Sturmian bounds for H₁₄¹³⁺ as a twisted heptagonal prism

Nuclei 1–7 (charge 1) are at height z = 0.8, 2.3 from the z axis, at azimuths 45/7°, 405/7°, …, 315°; nuclei 8–14 (charge 1) are at height z = −0.8, 2.3 from the z axis, at azimuths −45/7°, 45°, …, 2115/7°. They are held fixed. An electron in ℝ³, at distances r₁, …, r₁₄ from them, has H = −½Δ − 1/r₁ − … − 1/r₁₄ in atomic units. We enclose its ground energy E.

Bounds are rounded outwards (lower ones down, upper ones up). Gaps come from the printed bounds.

The point group D₇ makes all 14 sites equivalent. The table gives the distances Rᵢⱼ, the potential of the other charges Zⱼ, and ⟨H⟩ (rounded up) in each nucleus's own 1s orbital. Distances, overlaps and matrices are shown rounded, but used unrounded.
site | to 1–14 | Σ Zⱼ/Rᵢⱼ | 1s energy
1 | 1.68, 1.996 (×2), 2.21, 2.92, 3.60 (×2), 3.62, 4.21, 4.48 (×2), 4.63, 4.84 | 4.33 | −4.69
Site 1 gives E ≤ −4.69, and merging all 14 units of charge gives E ≥ −98.

In the inner product of −½Δ + k²/2, k/rᵢ = Σₙ Pᵢₙ/n, where Pᵢₙ projects on the n² Sturmians of shell n about site i (hydrogen orbitals, all with exponent k). So H ≥ −k²/2 exactly when K = Σ ZᵢPᵢₙ/n is at most k (Birman–Schwinger). Past shell N, replacing 1/n by 1/(N+1) raises K and gives a lower bound on E, while replacing it by 0 gives an upper bound. As Σₙ Pᵢₙ = 1, either leaves a finite matrix.

For N = 1, K ≤ 7 + ½Σ ZᵢPᵢ₁, and that sum's nonzero eigenvalues are those of Mᵢⱼ = S(Rᵢⱼ)Zⱼ, with the overlap S(R) = (1+kR)e^(−kR). For a positive v, the top one lies between the least and greatest (Mv)ᵢ/vᵢ (Collatz–Wielandt). At k = 7.6, S(1.68) = 3.9×10⁻⁵ and the rest are under 0.0005. Each row sums to 1 + 3.9×10⁻⁵ + …, which unrounded is at most 1.001. So K ≤ 7 + 1.001/2 ≤ 7.6, and E ≥ −28.88.
For the upper bound, K ≥ Σ ZᵢPᵢ₁. At k = 1.7, S(1.68) = 0.221, S(1.996) = 0.148, S(2.21) = 0.112, S(2.92) = 0.041, S(3.60) = 0.016, S(3.62) = 0.015, S(4.21) = 0.0064, S(4.48) = 0.0042, S(4.63) = 0.0034 and S(4.84) = 0.0025. Each row sums to 1 + 0.221 + 2×0.148 + 0.112 + 0.041 + 2×0.016 + 0.015 + 0.0064 + 2×0.0042 + 0.0034 + 0.0025, which unrounded is at least 1.737. So K reaches 1.737 ≥ 1.7, and E ≤ −1.445.

More shells, with k tuned, give these bounds in interval arithmetic. Only functions invariant under D₇ are needed, as the ground state is positive.
N | functions | tail 14/(N+1) | lower | upper | gap/(−E) | time
1 | 1 | 7 | −28.2 | −1.4 | 487% | 10 ms
2 | 5 | 14/3 | −14.3 | −2.2 | 220% | 10 ms
3 | 14 | 7/2 | −9.10 | −3.07 | 110% | 20 ms
4 | 30 | 14/5 | −6.90 | −3.79 | 57% | 20 ms
6 | 91 | 2 | −5.69 | −4.96 | 13% | 30 ms
8 | 204 | 14/9 | −5.53 | −5.39 | 2.5% | 90 ms
12 | 650 | 14/13 | −5.508 | −5.492 | 0.29% | 0.8 s
16 | 1496 | 14/17 | −5.5041 | −5.4984 | 0.10% | 3.9 s
17 | 1785 | 7/9 | −5.5038 | −5.4992 | 0.084% | 5.9 s
From N = 8 to 17 the gap falls like N^−4.5. The upper bound passes site 1's −4.69 by N = 6. An uncertified Ritz calculation in 638 Gaussians gives −5.5021.

A cut only misprices the weight beyond it. Here, uncertified, are the N = 17 trial state's weights ⟨Pᵢₙ⟩ in percent, the Gaussians' ⟨1/rᵢ⟩ = −∂E/∂Zᵢ, and the same derivative of the N = 2 lower bound.
site | n=1 | 2 | 3 | 4 | 5 | 6 | 7 | n>7 | ⟨1/rᵢ⟩ | at N=2
1 | 2.5 | 6.5 | 12.1 | 16.3 | 16.9 | 15.7 | 13.7 | 16.3 | 0.427 | 2.03
So ⟨−½Δ⟩ ≈ −5.502 + 14×0.427 ≈ 0.48.

Multiplying every length by t, at N = 12, with the nuclear repulsion U ≥ 30.31/t:
t | E | gap/(−E) | E + U at least
0.25 | [−18.4126, −18.4079] | 0.026% | 102
0.5 | [−10.2527, −10.2458] | 0.067% | 50.3
0.75 | [−7.150, −7.139] | 0.15% | 33.2
1 | [−5.508, −5.492] | 0.29% | 24.8
1.25 | [−4.492, −4.469] | 0.51% | 19.7
1.5 | [−3.803, −3.771] | 0.85% | 16.4
2 | [−2.941, −2.856] | 3.0% | 12.2
E rises with t (Lieb–Simon), so each row's lower bound holds out to the next, starting from −98 at t = 0. That keeps E + U above hydrogen's −0.5 for all t ≤ 2.